Anisotropic Rabi model: which of two sectors lies lower

A doublet (σz = ±1, σ₊ = σ₋† = |↑⟩⟨↓|) couples to an untruncated oscillator a. In units of a's quantum,
H = a†a + 1.5σz + 0.2(aσ₊ + a†σ₋) + 1.5(a†σ₊ + aσ₋).
E₁ is the lowest energy among the states that H connects to |0,↓⟩ (no quanta), and E₂ the same for |0,↑⟩. Enclose E₂ − E₁.

Bounds, which may include a small safety margin, are rounded outwards (lower ones down, upper ones up), and pivots are rounded down. Gaps come from the printed numbers.

First sector. aσ₊ annihilates |0,↓⟩, and a†σ₊ and a†σ₋ alternately generate |0,↓⟩, |1,↑⟩, |2,↓⟩, |3,↑⟩, |4,↓⟩, …. In this chain d(n) = ⟨n|H|n⟩ and β(n) = ⟨n−1|H|n⟩², counting sites from 0.
|2j,↓⟩: d(2j) = 2j − 1.5, β(2j) = 0.04(2j).
|2j+1,↑⟩: d(2j+1) = (2j+1) + 1.5 = 2j + 2.5, β(2j+1) = 2.25(2j+1).
Thus d = −1.5, 2.5, 0.5, 4.5, 2.5, 6.5, 4.5, 8.5, … and β = 0, 2.25, 0.08, 6.75, 0.16, 11.25, 0.24, 15.75, ….

Second sector. aσ₋ annihilates |0,↑⟩, and a†σ₋ and a†σ₊ alternately generate |0,↑⟩, |1,↓⟩, |2,↑⟩, |3,↓⟩, |4,↑⟩, ….
|2j,↑⟩: d(2j) = 2j + 1.5, β(2j) = 2.25(2j).
|2j+1,↓⟩: d(2j+1) = (2j+1) − 1.5 = 2j − 0.5, β(2j+1) = 0.04(2j+1).
Thus d = 1.5, −0.5, 3.5, 1.5, 5.5, 3.5, 7.5, 5.5, … and β = 0, 0.04, 4.5, 0.12, 9, 0.2, 13.5, 0.28, ….

In the first sector, ψ = (50, −17, 3, −1) has Σψ² = 2799 and Σdψ² = −3750 + 722.5 + 4.5 + 4.5 = −3018.5, and the links subtract 2(850√2.25 + 51√0.08 + 3√6.75) ≥ 2594.4, so ⟨H⟩ ≤ (−3018.5 − 2594.4)/2799 ≤ −2.005. For any weight q > 0, a link can lower the energy by at most qψ(n)² + (β/q)ψ(n−1)², by a completed square. So H ≥ diag R, with R(n) = d(n) − q(n) − β(n+1)/q(n+1) and q(0) = 0. In the second sector, q(2j) = 0.9(2j) and q(2j+1) = 0.125(2j+1) give
R(2j) = 2j + 1.5 − 0.9(2j) − 0.32 = 0.2j + 1.18,
R(2j+1) = 2j − 0.5 − 0.125(2j+1) − 2.5 = 1.75j − 3.125.
Beyond site 4, R(n) ≥ R(5) = 0.375 ≥ x = −1.44, so there the pivots of H − x, eliminated inwards by p(n) = d(n) − x − β(n+1)/p(n+1), are at least q(n). From q(5) = 0.625, rounding down:
p(4): 6.94 − 0.2/0.625 → 6.62
p(3): 2.94 − 9/6.62 → 1.58
p(2): 4.94 − 0.12/1.58 → 4.864
p(1): 0.94 − 4.5/4.864 → 0.014
p(0): 2.94 − 0.04/0.014 → 0.082
All are positive, so E₂ ≥ −1.44 > −2.005 ≥ E₁.

Conversely, for E₂, ψ = (3, −50, 22, −5, 2) has Σψ² = 3022 and Σdψ² = 13.5 − 1250 + 1694 + 37.5 + 22 = 517, and the links subtract 2(150√0.04 + 1100√4.5 + 110√0.12 + 10√9) ≥ 4863.1, so ⟨H⟩ ≤ (517 − 4863.1)/3022 ≤ −1.438. For E₁, q(2j) = 0.4(2j) and q(2j+1) = 0.9(2j+1) give
R(2j) = 2j − 1.5 − 0.4(2j) − 2.5 = 1.2j − 4,
R(2j+1) = 2j + 2.5 − 0.9(2j+1) − 0.1 = 0.2j + 1.5.
Beyond site 3, R(n) ≥ R(4) = −1.6 ≥ x = −2.007, and from q(4) = 1.6:
p(3): 6.507 − 0.16/1.6 → 6.407
p(2): 2.507 − 6.75/6.407 → 1.453
p(1): 4.507 − 0.08/1.453 → 4.451
p(0): 0.507 − 2.25/4.451 → 0.001
Hence 0.565 ≤ E₂ − E₁ ≤ −1.438 + 2.007 = 0.569.

With more digits, and the two gaps' sum relative to the splitting of about 0.567:
last site kept | E₁ | E₂ | both gaps/splitting | decided | time
1 | [−2.80, −1.99] | [−3.01, −0.51] | 5.8 | no | 7 ms
2 | [−2.097, −2.003] | [−1.480, −1.427] | 0.26 | yes | 7 ms
3 | [−2.005566, −2.005503] | [−1.469, −1.433] | 0.064 | yes | 6 ms
4 | [−2.005553, −2.005525] | [−1.43897, −1.43851] | 8.6e-4 | yes | 9 ms
5 | [−2.00553461, −2.00553444] | [−1.438621, −1.438563] | 1.0e-4 | yes | 7 ms
So 0.566913 ≤ E₂ − E₁ ≤ 0.566972 from the last row, against 1 without the coupling. The last row's upper states have ⟨a†a⟩ ≈ 0.111 and ⟨σz⟩ ≈ −0.796, against ⟨a†a⟩ ≈ 1.17 and ⟨σz⟩ ≈ −0.674 (uncertified).

With the couplings scaled by λ:
λ | E₂ − E₁
0.25 | [0.964, 0.965]
0.5 | [0.867, 0.868]
0.75 | [0.728, 0.729]
1 | [0.566, 0.567]
1.25 | [0.393, 0.394]
1.5 | [0.216, 0.217]
2 | [−0.00728, −0.00727]
Both levels are continuous in λ, so they cross between λ = 1.5 and 2.